Covering a molecule with small reduced density matrices: two C–H σ bonds and one C–N σ bond of dimethylamine with its C3–H10 bond stretched to 2.30 Å

Dimethylamine (C₂H₇N, SMILES CNC, with its heavy atoms numbered from the left), with its C3–H10 bond stretched from 1.09 to 2.30 Å. Bond lengths in Å: N–C3 1.45; C3–H9 1.10. We keep 6 electrons in 6 atom-centred combinations of RHF/cc-pVDZ orbitals, and freeze the other 20. They are 1 = sp(N→C3), 2 = sp(C3→N), 3 = sp(C3→H9), 4 = s(H9), 5 = sp(C3→H10), 6 = s(H10).

H = Σ h_pq E_pq + ½ Σ (pq|rs)(E_pq E_rs − δ_qr E_ps), where E_pq = a_p†a_q + b_p†b_q, and a and b annihilate up and down electrons. Our bounds are for this finite model, defined by these rounded integrals, with h_pq = h_qp, (pq|rs) = (qp|rs) = (rs|pq) and all others zero. Repulsion integrals under 5 were replaced by their mean field. All energies are in millihartree.
h11 = −2330, h22 = −2635, h33 = −2682, h44 = −2024, h55 = −2434, h66 = −1558, h12 = −502, h13 = −53, h14 = −31, h15 = −6, h16 = −6, h23 = −122, h24 = −57, h25 = −36, h26 = −2, h34 = −403, h35 = −47, h36 = 2, h45 = 6, h46 = −9, h56 = −7
(11|11) = 943, (11|22) = 525, (11|33) = 377, (11|44) = 265, (11|55) = 371, (11|66) = 189, (22|22) = 785, (22|33) = 633, (22|44) = 369, (22|55) = 574, (22|66) = 226, (33|33) = 820, (33|44) = 500, (33|55) = 583, (33|66) = 229, (44|44) = 795, (44|55) = 355, (44|66) = 183, (55|55) = 608, (55|66) = 274, (66|66) = 600
(12|12) = 17, (23|23) = 60, (24|24) = 7, (25|25) = 53, (34|34) = 15, (35|35) = 60, (45|45) = 7, (56|56) = 7
(11|12) = 13, (11|13) = −26, (11|14) = −5, (11|15) = −23, (11|23) = 25, (11|24) = 16, (11|25) = 5, (11|34) = −9, (11|35) = −22, (11|45) = 10, (11|56) = −16, (22|12) = 28, (22|23) = 24, (22|24) = 23, (22|25) = 9, (22|34) = −18, (22|35) = −22, (22|45) = 13, (22|56) = −28, (33|12) = −5, (33|13) = 15, (33|15) = 9, (33|23) = 17, (33|24) = 5, (33|25) = −21, (33|34) = 10, (33|56) = −27, (44|13) = 8, (44|15) = 5, (44|23) = 14, (44|24) = −23, (44|25) = −19, (44|34) = 28, (44|35) = −5, (44|45) = −31, (44|46) = −7, (44|56) = −8, (55|13) = 9, (55|15) = 6, (55|23) = −7, (55|24) = 15, (55|25) = 23, (55|34) = −10, (55|35) = 22, (55|45) = 13, (55|56) = −18, (66|23) = −6, (66|25) = 14, (66|35) = 18, (66|45) = 8, (66|56) = −10
(12|23) = 6, (13|23) = −6, (23|25) = −7, (23|35) = −10, (23|45) = −5, (24|25) = 6, (25|26) = −5, (25|34) = −5, (25|35) = 15, (25|45) = 6, (35|36) = −6

We want to raise a lower bound on the energy E of the lowest singlet by treating small clusters of orbitals exactly. Which clusters should they be, and how much does it matter that they agree where they overlap? The variational 2-RDM (two-electron reduced density matrix) lower bound, or bootstrap, is a semidefinite program. Its unknowns are the one- and two-body moments (expectation values), and it minimizes ⟨H⟩ under conditions that the true state meets. The moments that it finds, the minimizer, need not be those of any state. They can be taken real, and averaged over spin rotations. We start with the sum rules ⟨N⟩ = 6, ⟨E_pq N⟩ = 6⟨E_pq⟩ and ⟨S²⟩ = 0, and with ⟨O†O⟩ ≥ 0 for every O that removes two electrons (the P condition), adds two (Q) or moves one (G). At each step we try several further conditions, and keep the cheapest that gains at least two thirds as much as the best.

For orbital 1, say, α1 = a1†a1, β1 = b1†b1, α1′ = 1 − α1, n1 = E11, m1 = 2 − n1, q1 = n1 − 1, S1 is its spin, and s1 projects on single occupation. A configuration lists the number of electrons in each orbital. The upper bound comes from a trial state, here the lowest singlet eigenvector, at −9696.062. Its main configurations, with their weights rounded down, are 111111 26.9%, 201111 12.3%, 112011 11.3%, 110211 7.6%, 021111 7.2%, 202011 5.8%. Numbers are computed in floating point unless they are called proved. Proved bounds are rounded outwards. Unproved energies and gains can be off by 1 in their last digit, as we round them so that they add up. Working uses the printed numbers, an expectation value given without working uses the unrounded moments, and a 0 may be a small number rounded.

Step 1. P, Q and G give −9701.549, which leaves a gap of 5.487. We show a few of the moments, rounded, in units of 10⁻⁴. We mostly pick ones that differ a lot from the trial state's, or that a test below depends on.
moment | meaning | trial state | minimizer
S1·S6 | spin correlation of sp(N→C3) and s(H10) | 145 | 241
S2·S5 | spin correlation of sp(C3→N) and sp(C3→H10) | 160 | 266
S3·S5 | spin correlation of sp(C3→H9) and sp(C3→H10) | 172 | 275
S4·S6 | spin correlation of s(H9) and s(H10) | 140 | 235
S5·S6 | spin correlation of sp(C3→H10) and s(H10) | −5956 | −5987
E32 | an electron from sp(C3→N) to sp(C3→H9) | 250 | 259
E32² | a pair from sp(C3→N) to sp(C3→H9) | −61 | −141
Against the trial state, the minimizer changes the terms of H that move no electrons by −8.45. Among the others, it saves most on moving an electron from sp(C3→N) to sp(C3→H9) (−0.65), then a pair from sp(C3→N) to sp(C3→H9) (−0.48), then an electron from sp(C3→N) to sp(C3→H10) (−0.28).

Erdahl's T1 condition is ⟨O†O + OO†⟩ ≥ 0 for any sum O of products of three annihilators. The three-body terms cancel. T2 is like T1, but for products of a creator followed by two annihilators. The negative eigenvalues of the whole T1 matrix, over spin orbitals, add up to −1374 in those units, with most weight on products of the orbitals 345 (7%), 125 (6%), 356 (6%) and 456 (5%). Those of T2 add up to −6433, led by 5†56 (3%), 6†56 (3%), 6†34 (2%) and 5†34 (2%).

To find the numbered tests, we scan thousands of simple inequalities at the minimizer, and pick a few that it breaks, favouring short ones with a large estimated gain.

(1) This tests the spins and occupations of sp(C3→H9), sp(C3→H10) and s(H10) with the T2 operators u = b5†a5a6, v = b2†a2a6 and w = b3†a3a6, writing (u,v) for ⟨u†v + vu†⟩.
(u,u) = ⟨α5β5′α6 + α5′β5α6′⟩ = ⟨½ s5 + ⅔ S5·S6⟩ = ½(7984) + ⅔(−5987) ≈ 0.7
(v,v) = ⟨α2β2′α6 + α2′β2α6′⟩ = ⟨½ s2 + ⅔ S2·S6⟩ = ½(5835) + ⅔(−267) = 2739.5
(w,w) = ⟨α3β3′α6 + α3′β3α6′⟩ = ⟨½ s3 + ⅔ S3·S6⟩ = ½(5852) + ⅔(−290) ≈ 2733
(u,v) = ⟨−a2†b5†b2a5⟩ = ⟨⅔ S2·S5⟩ = ⅔(266) ≈ 177
(u,w) = ⟨−a3†b5†b3a5⟩ = ⟨⅔ S3·S5⟩ = ⅔(275) ≈ 183
(v,w) = ⟨−a2†b3†b2a3⟩ = ⟨⅔ S2·S3⟩ = ⅔(102) = 68
For O = 17u − v − w, (O,O) = 289(0.7) + 2739.5 + 2733 − 34(177) − 34(183) + 2(68) ≈ −6429, which is impossible. The trial state gives 2897.

We can ask that a few orbitals have a positive reduced density matrix, with only the electron numbers and spins that the other orbitals can complete. Its higher moments are new unknowns, shared with any other condition on those orbitals.
A condition's cost is its number of Lagrange multipliers: one for an equation or inequality, and r(r + 1)/2 for each spin block with r rows, which makes 2034 for P, Q and G. Its least eigenvalue is that of its matrix at the current minimizer, in the moments' units, with a row for each distinct product of operators. Its gain is the rise in the bound when we add it and solve again. A density matrix has a row for each allowed state. Higher moments are chosen to make the least eigenvalue as large as possible, even where kept conditions share them.
We rank the small sets of orbitals by an estimate of their gain, and try the leading ones and a few others. Once we have kept two sets of four orbitals, we rank only sets of three, and try a set of four only if a test points to it or it was a runner-up in the last step.
condition | cost | least eigenvalue | gain
density matrix of {1,2,5} | 105 | −2.2 | 0.658
density matrix of {2,3,4} | 105 | −0.62 | 0.146
density matrix of {3,4,5} | 105 | −2.3 | 0.575
density matrix of {3,4,6} | 105 | −2.3 | 0.564
density matrix of {1,2,3,5} | 860 | −1.1 | 2.488
density matrix of {1,2,4,5} | 860 | −0.99 | 2.277
density matrix of {2,3,5,6} | 860 | −1.2 | 2.157
We keep the density matrix of {1,2,3,5}, and the gap falls to 2.999.

T2′ extends T2 by letting each of its two squares add its own single annihilators, on any of the same orbitals, to O. Braces limit O to some orbitals. Doublet or quartet limits O to that spin. An independent density matrix keeps its higher moments to itself, which matters only if it has two or more orbitals in common with another. Three-positivity is ⟨O†O⟩ ≥ 0 for every O with terms of degree one and three, with the three-body moments as new unknowns.
How much of that density matrix was needed? Each of these follows from it, and is tried in its place.
condition | cost | least eigenvalue | gain | part of its gain
T1 on {1,2,3,5} | 220 | −27 | 1.039 | 42%
quartet T2 on {1,2,3,5} | 300 | −14 | 0.884 | 36%
density matrices of {1,2,3}, {1,2,5}, {1,3,5} and {2,3,5} | 420 | −2.2 | 0.869 | 35%
independent density matrices of {1,2,3}, {1,2,5}, {1,3,5} and {2,3,5} | 420 | – | 0.748 | 30%
T2′ on {1,2,3,5} | 2928 | −38 | 2.067 | 83%
T1 on {1,2,3,5} plus T2′ on {1,2,3,5} | 3148 | – | 2.095 | 84%
three-positivity on {1,2,3,5} | 5732 | −44 | 2.395 | 96%

Step 2.
moment | meaning | trial state | minimizer
S3·S4 | spin correlation of sp(C3→H9) and s(H9) | −4317 | −4363
S3·S5 | spin correlation of sp(C3→H9) and sp(C3→H10) | 172 | 299
S4·S6 | spin correlation of s(H9) and s(H10) | 140 | 263
E53² | a pair from sp(C3→H9) to sp(C3→H10) | −42 | −99
E53E63 | electrons from sp(C3→H9) to sp(C3→H10) and from sp(C3→H9) to s(H10) | 70 | 277

(2) This tests the amplitude for moving an electron from sp(C3→H9) to s(H9) with the T2 operators u = b3†a3a4, v = b4†a3a4 and w = b5†a4a5.
(u,u) = ⟨α3β3′α4 + α3′β3α4′⟩ = ⟨½ s3 + ⅔ S3·S4⟩ = ½(5835) + ⅔(−4363) ≈ 8.8
(v,v) = ⟨α3α4β4′ + α3′α4′β4⟩ = ⟨½ s4 + ⅔ S3·S4⟩ = ½(5880) + ⅔(−4363) ≈ 31
(w,w) = ⟨α4α5β5′ + α4′α5′β5⟩ = ⟨½ s5 + ⅔ S4·S5⟩ = ½(7982) + ⅔(−303) = 3789
(u,v) = ⟨b4†b3 − b4†b3α3 − b4†b3α4⟩ = ⟨−½ E43n4 + ½ E43m3⟩ = −½(4265) + ½(4236) = −14.5
(u,w) = ⟨a3†b5†b3a5⟩ = ⟨−⅔ S3·S5⟩ = −⅔(299) ≈ −199
(v,w) = ⟨a5†b4†b5a3⟩ = ⟨⅙ E43 + ⅙ E43q5 + ⅓ E53E45⟩ = ⅙(9693) + ⅙(−802) + ⅓(−4385) ≈ 20.2
For O = 20u + 7v + w, (O,O) = 400(8.8) + 49(31) + 3789 + 280(−14.5) + 40(−199) + 14(20.2) ≈ −2909, which is impossible. The trial state gives 4218.

condition | cost | least eigenvalue | gain if independent | gain
density matrix of {1,4,5} | 105 | 36 | 0.000 | 0.000
density matrix of {3,4,5} | 105 | −2.9 | 0.827 | 0.838
density matrix of {3,4,6} | 105 | −2.8 | – | 0.667
density matrix of {3,5,6} | 105 | −2.3 | 0.531 | 0.549
density matrix of {1,2,4,5} | 860 | −0.33 | 0.076 | 0.099
density matrix of {1,3,4,5} | 860 | −0.99 | 1.516 | 1.552
density matrix of {2,3,5,6} | 860 | −0.91 | 1.572 | 1.718
density matrix of {3,4,5,6} | 860 | −1.5 | 1.591 | 1.608
We keep the density matrix of {2,3,5,6}, and the gap falls to 1.281.

Step 3.
moment | meaning | trial state | minimizer
S1·S5 | spin correlation of sp(N→C3) and sp(C3→H10) | −171 | −211
S2·S6 | spin correlation of sp(C3→N) and s(H10) | −174 | −222
S3·S4 | spin correlation of sp(C3→H9) and s(H9) | −4317 | −4340
S4·S5 | spin correlation of s(H9) and sp(C3→H10) | −186 | −221
E53² | a pair from sp(C3→H9) to sp(C3→H10) | −42 | −69

The negative eigenvalues of T1 add up to −693, led by 345 (7%), 234 (5%), 124 (5%) and 126 (5%). Those of T2 add up to −3020, led by 5†26 (3%), 6†15 (3%), 5†34 (2%) and 6†45 (2%).

(3) An odd number of electrons in sp(C3→H9), s(H9) and sp(C3→H10) leaves a net spin. With Y = q3 + q4 + q5 and T = S3 + S4 + S5, Y + 2Tz is odd, so its square is at least 1, and averaging over rotations gives 3Y² + 4T² ≥ 3.
⟨Y²⟩ = ⟨3 − s3 − s4 − s5 + 2 q3q4 + 2 q3q5 + 2 q4q5⟩ = 1973
⟨T²⟩ = ⟨¾ s3 + ¾ s4 + ¾ s5 + 2 S3·S4 + 2 S3·S5 + 2 S4·S5⟩ = 6013
⟨3Y² + 4T² − 3⟩ = 3(1973) + 4(6013) − 30000 = −29, which is impossible. The trial state gives 93.

condition | cost | least eigenvalue | gain if independent | gain
density matrix of {1,2,4} | 105 | 0.04 | 0.000 | 0.000
density matrix of {1,4,6} | 105 | 36 | – | 0.000
density matrix of {3,4,5} | 105 | −0.39 | 0.048 | 0.058
density matrix of {3,4,6} | 105 | −0.63 | 0.037 | 0.037
density matrix of {3,4,5,6} | 860 | −0.45 | 0.281 | 0.350
The last addition has cut the gain of the density matrix of {3,4,5} from 0.838 to 0.058. We keep the density matrix of {3,4,5,6}, and the gap falls to 0.931.

In one more step we solve with 4 conditions, but the one that we would keep narrows the gap by under 1%. We stop without it.

These three additions cost 2580. Leaving out each addition in turn would lose 1.680, 0.460 and 0.350. For comparison, P, Q and G would leave 3.506 with the density matrices of all triples at a cost of 2100, or 0.862 with all of T1 at a cost of 2695, or 0.076 with all of T2′ at a cost of 30201.

For the conditions that we kept, the Lagrange multipliers write H as a constant plus terms with nonnegative expectation values (a sum-of-squares certificate, too long to print). Rounding them and the trial state, checking in exact arithmetic and rounding the result outwards proves −9696.995 ≤ E ≤ −9696.062.
Evaluating the certificate in the trial state shows where the remaining gap is, rounded so as to add up: 0.098 in P, 0.044 in Q, 0.560 in G, 0.091 in the density matrix of {1,2,3,5}, 0.026 in the density matrix of {2,3,5,6} and 0.112 in the density matrix of {3,4,5,6}.